A stack of four layers of electrons and holes

Fermions with the Coulomb interaction fill parallel planes, each with density 1/(πr_s²) and a neutralizing background in that plane, with no tunnelling. In Hartree units, we bound the ground-state energy per particle, ε, for d = 15, 50 and 100.

Layer | Height z | Charge | r_s | Flavours | Principal masses
1 | 0 | −1 | 30 | 1 | 1, 9
2 | d | −1 | 40 | 2 | 1
3 | 2d | 1 | 60 | 2 | 1, 4
4 | 3d | 1 | 60 | 2 | 2, 18

Bounds on ε are rounded outwards (lower ones down, upper ones up). Gaps and the trial's gain come from the printed numbers.

A layer with ν flavours has kinetic energy at least t = 1/(ν m r_s²), and its Fermi sea has the exchange energy −8/(3π√ν r_s), with m the masses' geometric mean and exchange reduced by the ellipse. From above, each layer is independently a sea, a polarized sea or a crystal (a polarized determinant of Gaussians on a triangular lattice). Let x be its share of the particles.

Layer | Share x | t | Exchange | Best state | Kinetic | Potential
1 | 16/33 | 0.000370 | −0.0263 | crystal | 0.00202 | −0.03470
2 | 9/33 | 0.000312 | −0.0150 | crystal | 0.00205 | −0.02602
3 | 4/33 | 0.0000694 | −0.00971 | crystal | 0.000782 | −0.01766
4 | 4/33 | 0.0000231 | −0.00930 | crystal | 0.000556 | −0.01796
So Σxt = 0.00028 and ε ≤ −0.0265.

From below (Onsager, Lieb–Narnhofer), smear each charge of layer i, and its background, over a ball of radius Rᵢ, and let zᵢⱼ be the layers' distances. By Newton's theorem that can only lower repulsion, and leaves attraction alone if Rᵢ + Rⱼ ≤ zᵢⱼ. The smeared energy is positive, once the self-energies 3x/(5R) are added. A sheet's potential is −2πn|z|, so unsmearing the backgrounds costs xᵢ⟨|zᵢⱼ + h − h′| − zᵢⱼ⟩/r_s,j² for each ordered pair of layers, h and h′ being heights in their balls. Within a layer that's 18xR/(35r_s²). For hollow shells 3/5 and 18/35 become 1/2 and 2/3.

d = 15 | 1 | 2 | 3 | 4
R | 23.9 | 8.9 | 6.1 | 21.1
R/r_s | 0.80 | 0.22 | 0.10 | 0.35
self-energy | 0.01217 | 0.01839 | 0.01192 | 0.00345
own background | 0.00662 | 0.00078 | 0.00011 | 0.00037
Opposite charges about touch for 1–3 (23.9 + 6.1 ≤ 30), 2–3 (8.9 + 6.1 ≤ 15), 1–4 (23.9 + 21.1 ≤ 45) and 2–4 (8.9 + 21.1 ≤ 30). The overlap 1–2 (23.9 + 8.9 > 15) costs 0.00052 and 3–4 (6.1 + 21.1 > 15) costs 0.00002. So ε ≥ 0.00028 − 0.04593 − 0.00788 − 0.00054, which certifies −0.0541.

d = 50 | 1 | 2 | 3 | 4
R | 32 | 28 | 22 | 59
R/r_s | 1.1 | 0.70 | 0.37 | 0.98
self-energy | 0.00909 | 0.00584 | 0.00331 | 0.00123
own background | 0.00887 | 0.00245 | 0.00038 | 0.00102
Opposite charges about touch for 2–3 (28 + 22 ≤ 50). The overlap 3–4 (22 + 59 > 50) costs 0.00003. The remaining overlap 1–2 costs less than 0.00001. So ε ≥ 0.00028 − 0.01947 − 0.01272 − 0.00004, which certifies −0.0320.

d = 100 | 1 | 2 | 3 | 4
R | 32 | 42 | 58 | 64
R/r_s | 1.1 | 1.1 | 0.97 | 1.1
self-energy | 0.00909 | 0.00390 | 0.00125 | 0.00114
own background | 0.00887 | 0.00368 | 0.00100 | 0.00111
Opposite charges about touch for 2–3 (42 + 58 ≤ 100). The overlap 3–4 costs less than 0.00001. So ε ≥ 0.00028 − 0.01538 − 0.01466 − 0.00001, which certifies −0.0298.

ε ≥ | d = 15 | d = 50 | d = 100
equal shells | −0.0703 (R = 7.5) | −0.0327 (R = 25) | −0.0320 (R = 31)
unequal shells | −0.0495 | −0.0321 | −0.0310
unequal balls | −0.0541 | −0.0320 | −0.0298
best gap/0.0268, the trial's gain over Σxt | 86% | 21% | 12%